A particle in an octomino

· · · · A B
· C D E F ·
G H · · · ·

A to H are unit squares. Bound the lowest eigenvalue λ of the continuum −∇² in the lettered region, with ψ = 0 on its walls. How is the kinetic energy shared between the directions?

Bounds, including the ranges in percent, are rounded outwards (lower ones down, upper ones up). Gaps and those ranges come from the printed bounds.

Enlarging the region lowers λ, so the enclosing 6×3 box gives λ ≥ π²(1/36 + 1/9) ≥ 1.370. Rounding it into a disc of the same area 8 also lowers it (Faber–Krahn), so λ ≥ 2.4048²π/8 ≥ 2.271. Along a wall-to-wall chord of length ℓ, the kinetic energy is at least π²/ℓ² per unit probability. Summed over the axis-parallel chords through a point, 1/ℓ² is 1/16 + 1/4 = 5/16 in C and F; 1/4 + 1/4 = 1/2 in A and H; 1/16 + 1 = 17/16 in D and E; 1/4 + 1 = 5/4 in B and G. So λ ≥ 5π²/16 ≥ 3.084.

The inscribed 4×1 rectangle CDEF gives λ ≤ 17π²/16 ≤ 10.49. A better trial state mixes the normalized ground states of four rectangles, each extended by zero: u₁ on CDEF (4×1, level 10.49), u₂ on AB (2×1, level 12.34), u₃ on AF (1×2, level 12.34) and u₄ on CH (1×2, level 12.34). Where they overlap, (∫uᵢuⱼ, ∫∇uᵢ·∇uⱼ) is (0.144, 0.445) for u₁u₃ and u₁u₄; (0.360, 1.78) for u₂u₃. These are rounded to the safe side, and ψ = 10u₁ + 4u₂ + 6u₃ + 3u₄ has ∫ψ² ≥ 204.2 and ∫|∇ψ|² ≤ 1967.28, so λ ≤ 9.635.

Hersch's method gives each shared edge its own number p, and adds p∫ψ² over that edge to the energy on one side and −p∫ψ² on the other, which changes nothing in total. Each square then separates into intervals with these Robin coefficients at their ends (∞ at walls), and λ is at least the lowest square's level. The table gives each interval's two coefficients and its ground state, with rounded constants and coordinates measured within the square, and adds up the exact levels, each rounded down.

square | x ends: ground state | y ends: ground state | level ≥
A | (∞, 1.7): sin(2.22x) | (−0.1, ∞): sin(1.50(1−y)) | 4.94 + 2.26 = 7.20
B | (−1.7, ∞): sinh(1.55(1−x)) | (∞, ∞): sin(πy) | −2.42 + 9.86 = 7.44
C | (∞, 1.5): sin(2.17x) | (0.1, ∞): sin(1.63(1−y)) | 4.72 + 2.66 = 7.38
D | (−1.5, 0): cosh(1.62(1−x)) | (∞, ∞): sin(πy) | −2.64 + 9.86 = 7.22
E | (0, −1.5): cosh(1.62x) | (∞, ∞): sin(πy) | −2.64 + 9.86 = 7.22
F | (1.5, ∞): sin(2.17(1−x)) | (∞, 0.1): sin(1.63y) | 4.72 + 2.66 = 7.38
G | (∞, −1.7): sinh(1.55x) | (∞, ∞): sin(πy) | −2.42 + 9.86 = 7.44
H | (1.7, ∞): sin(2.22(1−x)) | (∞, −0.1): sin(1.50y) | 4.94 + 2.26 = 7.20

Hence λ ≥ 7.20, set by A and H. Subdividing tightens this. Each row below uses the optimal p on its grid for the lower bound, and Rayleigh–Ritz with piecewise biquadratic functions for the upper one. Graded parts grow as 1:3:5:… from both ends.

parts per side | numbers p | functions | lower | upper | gap/upper | time
1 | 7 | 15 | 7.30 | 8.78 | 17% | 8 ms
2 equal | 46 | 93 | 7.82 | 8.64 | 9.5% | 10 ms
4 equal | 220 | 441 | 8.18 | 8.56 | 4.4% | 30 ms
8 equal | 952 | 1905 | 8.37 | 8.54 | 2.0% | 90 ms
8 graded | 952 | 1905 | 8.434 | 8.518 | 0.99% | 90 ms
16 graded | 3952 | 7905 | 8.491 | 8.515 | 0.28% | 0.4 s

The certificate's 7.20 closes 76% of the gap between the chords' 3.084 and the upper bound 8.515.

Let T be the ground state's kinetic energy along the x axis. Multiplying that term by t is the same as dividing lengths along the axis by √t, and the new level is at most 8.515 + (t − 1)T.

t | lower | upper | hence
0.25 | 4.492 | 4.504 | T ≤ 5.37
0.64 | 6.892 | 6.922 | T ≤ 4.51
0.81 | 7.712 | 7.749 | T ≤ 4.23
1.21 | 9.136 | 9.177 | T ≥ 2.95
1.44 | 9.667 | 9.703 | T ≥ 2.61
4 | 12.011 | 12.025 | T ≥ 1.16

With 8.491 ≤ λ ≤ 8.515, T is 34% to 50% of λ along x (the best trial state has 42.4%).